NO¹⁴⁺ at a bond length of 0.15: bounding the mean distance from the nucleus of charge 7 from both sides by a moment bootstrap

An electron moves around two fixed nuclei on the z axis: A, of charge 8, at z = −0.075, and B, of charge 7, at z = 0.075. Its distances are a from A and b from B. E is the ground-state energy. In atomic units, without the constant Coulomb energy between A and B,
  H = −∇²/2 + V, with V = −8/a − 7/b.
Take it as known from a trial state that E ≤ −78.603. The trial state's other means are not bounds, however. The task is to bound the mean distance from the nucleus of charge 7 in the exact state, without a basis set.

The configurations are |a − b| ≤ 0.15 ≤ a + b. Let c = (a² + b² − 0.0225)/(2ab), the cosine of the angle between the directions to A and B. The lowest state is unique and has no nodes, so it is a function of a and b. With Δ = ∇²,
  |∇a|² = 1, |∇b|² = 1, ∇a·∇b = c, Δa = 2/a, Δb = 2/b.
The quantity to bound is the mean of O = b. In the trial state, which comes from a large variational calculation, this mean is about 0.1641 (computed).

Let ψ be the lowest state, ⟨X⟩ the mean of X with weight |ψ|², and g = ∇ ln ψ. For any function f, ⟨f(H − E)⟩ = 0, which after integrating by parts reads
  ⟨f|g|²/2 + f(V − E) − Δf/4⟩ = 0.
For any vector field Y, integrating by parts gives
  ⟨Y·g + div Y/2⟩ = 0,
where div(h∇v) = ∇h·∇v + hΔv. Here Y and ∇f must stay bounded near the charges, have no jumps, and grow at most like a power, so that no boundary term is left. The bootstrap keeps a few of these identities, forgets that they come from a wave function, and allows any probability distribution of the configuration and of g that satisfies them. The bound is the most extreme mean of any allowed distribution. An identity that this distribution already satisfies can't improve it alone. One that it violates may not either, if other distributions tie with it. To prove a bound, add the identities with multipliers, so that f and Y become sums. Completing the square in g gives
  ⟨f(V − E) − Δf/4 + div Y/2 − |Y|²/(2f)⟩ ≤ 0, provided that f ≥ 0.
As f ≥ 0, this stays true with E raised to −78.603. Call the function in these brackets U. Then if O + U ≥ C everywhere, ⟨O⟩ ≥ C, and if O − U ≤ C everywhere, ⟨O⟩ ≤ C. “Proved” means that this was verified rigorously for all configurations by Bernstein subdivision. Proved bounds are rounded outwards. Limits are for ε → 0⁺, and a vanishing probability can still add to a mean that is large there. The distributions are rounded, so they meet even the kept identities only to within about 3% of their terms.

Each round scans a list of 28 simple identities (27 for the upper bound) for single additions, taking each f with its matching Y. It also looks for groups, by adding all the identities up to some degree and, if they gain, dropping the least useful in turn. It sets aside additions that gain too little, are numerically doubtful, or would bring more than 6 new identities or 14 in all. Of the rest it keeps the one with the largest estimate of ln(old gap/new gap)/(n + 1), even if another has a better bound. Here n is the number of identities added, and the gap is to the trial state's mean of O. Any other additions shown are picked afterwards, and only if their bounds are worse and don't nearly tie. The tests on the distributions also come afterwards, and play no part in the choice.

First the lower bound. Start with (1), (2) and (3):
  (1) f = 1: ⟨|g|²⟩/2 − 8⟨1/a⟩ − 7⟨1/b⟩ − E = 0.
  (2) Y = ∇a: ⟨∇a·g⟩ + ⟨1/a⟩ = 0.
  (3) Y = ∇b: ⟨∇b·g⟩ + ⟨1/b⟩ = 0.
With f = 0.00025 and Y = 0.002∇a + 0.003∇b, ⟨O⟩ ≥ 0.04 is proved.

Round 1. Some of the candidate identities:
  (4) f = a²: ⟨a²|g|²⟩/2 − 3/2 − 7⟨a²/b⟩ − 8⟨a⟩ − E⟨a²⟩ = 0.
  (5) Y = a²∇a: ⟨a²∇a·g⟩ + 2⟨a⟩ = 0.
  (6) Y = a²∇b: ⟨a²∇b·g⟩ + ⟨a²/b⟩ + ⟨ac⟩ = 0.
  (7) f = a: ⟨a|g|²⟩/2 − ⟨1/a⟩/2 − 8 − 7⟨a/b⟩ − E⟨a⟩ = 0.
  (8) Y = a∇a: ⟨a∇a·g⟩ + 3/2 = 0.
  (9) f = b: ⟨b|g|²⟩/2 − ⟨1/b⟩/2 − 7 − 8⟨b/a⟩ − E⟨b⟩ = 0.
  (10) Y = b∇a: ⟨b∇a·g⟩ + ⟨b/a⟩ + ⟨c⟩/2 = 0.
  (11) Y = b∇b: ⟨b∇b·g⟩ + 3/2 = 0.
  (12) Y = a∇b: ⟨a∇b·g⟩ + ⟨a/b⟩ + ⟨c⟩/2 = 0.
Adding identities to those kept so far would give (computed):
  (4), (5) and (6): ⟨O⟩ ≥ 0.090
  (9), (10) and (11): ⟨O⟩ ≥ 0.090
  (7), (8) and (12): ⟨O⟩ ≥ 0.133
Keep (7), (8) and (12). Leaving one of them out would give, for example (computed):
  (7) and (8) alone: ⟨O⟩ ≥ 0.076
  (7) and (12) alone: ⟨O⟩ ≥ 0.106
With f = 0.00736 + 0.008a and Y = (0.0704 − 0.14a)∇a + (0.017 + 0.3a)∇b, ⟨O⟩ ≥ 0.132 is proved.
The allowed distribution with the smallest ⟨O⟩ is about this one (computed), which no wave function has:
  probability 0.45 at a = 0.213, b = 0.107 (on the side of B), with g = −4.48∇a − 8.93∇b
  probability 0.28 at a = 0.092, b = 0.075 (on the side of B), with g = −7.1∇a − 5.51∇b
  probability 0.27 at a = 0.063, b = 0.213 (on the axis, on the side of A), with g = −7.83∇a − 4.57∇b
  probability 0.0059ε at a = 1/ε + 0.15, b = 1/ε (far away, on the axis, on the side of B), with g = 17.5∇a − 37.5∇b

Round 2. Some of the candidate identities, tested on this distribution with E = −78.603:
  (9) as above.
    Here the left side is 9.8 − 4.6 − 7.0 − 10.9 + 10.4 ≈ −2.3.
  (10) as above.
    Here the left side is −1.45 + 1.37 + 0.22 ≈ 0.14.
  (11) as above.
    Here the left side is −1.45 + 1.50 ≈ 0.05.
  (13) f = ab: ⟨ab|g|²⟩/2 − ⟨a/b⟩/2 − ⟨b/a⟩/2 − 7⟨a⟩ − 8⟨b⟩ − ⟨c⟩/2 − E⟨ab⟩ = 0.
    Here the left side tends to +∞.
  (14) Y = ab∇b: ⟨ab∇b·g⟩ + 3⟨a⟩/2 + ⟨bc⟩/2 = 0.
    Here the left side tends to −∞.
  (6) as above.
    Here the left side tends to −∞.
  (4) as above.
    Here the left side tends to +∞.
Adding identities to those kept so far would give (computed):
  (9), (10) and (11): ⟨O⟩ ≥ 0.137
  (10): ⟨O⟩ ≥ 0.135
  (4), (6), (9), (11), (13) and (14): ⟨O⟩ ≥ 0.157
  (11): no gain (meaning under about 1% of what is left to gain)
Keep (4), (6), (9), (11), (13) and (14). Leaving one of them out would give, for example (computed):
  (6), (9), (11), (13) and (14) alone: ⟨O⟩ ≥ 0.153
  (4), (9), (11), (13) and (14) alone: ⟨O⟩ ≥ 0.153
With f = 0.012396 + 0.0029a − 0.0199b + 0.034a² − 0.02ab and Y = (0.07536 − 0.07a)∇a + (0.047 + 0.18a − 0.11b + 0.45a² − 0.53ab)∇b, ⟨O⟩ ≥ 0.1567 is proved.
One more round was tried, but did not end in a better proved bound.

Now the upper bound. Start with (1), (2) and (3).
No bound is found with these alone, so the search first adds (15), (16) and (17):
  (15) f = b²: ⟨b²|g|²⟩/2 − 3/2 − 8⟨b²/a⟩ − 7⟨b⟩ − E⟨b²⟩ = 0.
  (16) Y = b²∇a: ⟨b²∇a·g⟩ + ⟨b²/a⟩ + ⟨bc⟩ = 0.
  (17) Y = b²∇b: ⟨b²∇b·g⟩ + 2⟨b⟩ = 0.
With f = 0.00065 + 0.0883b² and Y = (0.0055 + 0.7b²)∇a + (0.0046 + 0.37b²)∇b, ⟨O⟩ ≤ 0.1736 is proved.
The allowed distribution with the largest ⟨O⟩ is about this one (computed), which no wave function has:
  probability 0.47 at a = 0.068, b = 0.121 (on the side of A), with g = −8.11∇a − 5.16∇b
  probability 0.34 at a = 0.358, b = 0.208 (on the axis, on the side of B), with g = −8.01∇a − 4.61∇b
  probability 0.19 at a = 0.087, b = 0.237 (on the axis, on the side of A), with g = −7.99∇a − 4.52∇b
  probability 2ε at a = 0.15 + ε, b = ε (at B), with g = −8.46∇a − 7.08∇b

Round 1. Some of the candidate identities, tested on this distribution with E = −78.603:
  (9) as above.
    Here the left side is 11.3 − 4.2 − 7.0 − 12.4 + 13.6 ≈ 1.3.
  (8) as above.
    Here the left side is −1.97 + 1.50 ≈ −0.47.
  (11) as above.
    Here the left side is −1.66 + 1.50 ≈ −0.16.
  (10) as above.
    Here the left side is −1.86 + 1.55 + 0.22 ≈ −0.09.
Adding identities to those kept so far would give (computed):
  (11): ⟨O⟩ ≤ 0.1710
  (9), (10) and (11): ⟨O⟩ ≤ 0.1695
  (8), (9) and (10): ⟨O⟩ ≤ 0.1675
Keep (8), (9) and (10). Leaving one of them out would give, for example (computed):
  (8) and (9) alone: ⟨O⟩ ≤ 0.1715
  (9) and (10) alone: ⟨O⟩ ≤ 0.1699
With f = 0.00106 + 0.0114b + 0.0429b² and Y = (0.00508 − 0.006a + 0.11b + 0.37b²)∇a + (0.0133 + 0.15b²)∇b, ⟨O⟩ ≤ 0.1678 is proved.
The allowed distribution with the largest ⟨O⟩ is about this one (computed), which no wave function has:
  probability 0.668 at a = 0.157, b = 0.147 (on the side of B), with g = −7.73∇a − 4.52∇b
  probability 0.18 at a = 0.173, b = 0.323 (on the axis, on the side of A), with g = −8.48∇a − 3.14∇b
  probability 0.086 at a = 0.151, b = 0.031 (on the side of B), with g = −5.46∇a − 9.24∇b
  probability 0.066 at a = 0.018, b = 0.132 (between A and B, on the side of A), with g = −7.83∇a − 4.8∇b

Round 2. Some of the candidate identities, tested on this distribution with E = −78.603:
  (4) as above.
    Here the left side is 1.45 − 1.50 − 1.34 − 1.20 + 1.87 ≈ −0.72.
  (5) as above.
    Here the left side is −0.241 + 0.300 ≈ 0.059.
  (6) as above.
    Here the left side is −0.222 + 0.192 + 0.086 ≈ 0.056.
  (13) as above.
    Here the left side is 1.60 − 0.62 − 0.73 − 1.05 − 1.34 − 0.23 + 2.05 ≈ −0.32.
  (18) Y = ab∇a: ⟨ab∇a·g⟩ + 3⟨b⟩/2 + ⟨ac⟩/2 = 0.
    Here the left side is −0.275 + 0.252 + 0.043 ≈ 0.020.
  (14) as above.
    Here the left side is −0.251 + 0.225 + 0.050 ≈ 0.024.
  (11) as above.
    Here the left side is −1.51 + 1.50 ≈ −0.01.
  (7) as above.
    Here the left side is 9.0 − 4.8 − 8.0 − 8.7 + 11.8 ≈ −0.7.
Adding identities to those kept so far would give (computed):
  (4), (5) and (6): ⟨O⟩ ≤ 0.1672
  (13), (14) and (18): ⟨O⟩ ≤ 0.1668
  (11): no gain
  (5): ⟨O⟩ ≤ 0.1674
  (4), (5), (7), (11) and (14): ⟨O⟩ ≤ 0.1663
Keep (4), (5), (7), (11) and (14). Leaving one of them out would give, for example (computed):
  (4), (7), (11) and (14) alone: ⟨O⟩ ≤ 0.1667
  (5), (7), (11) and (14) alone: ⟨O⟩ ≤ 0.1671
With f = 0.003281 − 0.007a + 0.0104b + 0.015a² + 0.046b² and Y = (0.01608 − 0.06a + 0.14b + 0.1a² + 0.29b²)∇a + (0.02345 − 0.04b + 0.13ab + 0.195b²)∇b, ⟨O⟩ ≤ 0.1664 is proved.

Together, 0.1567 ≤ ⟨O⟩ ≤ 0.1664.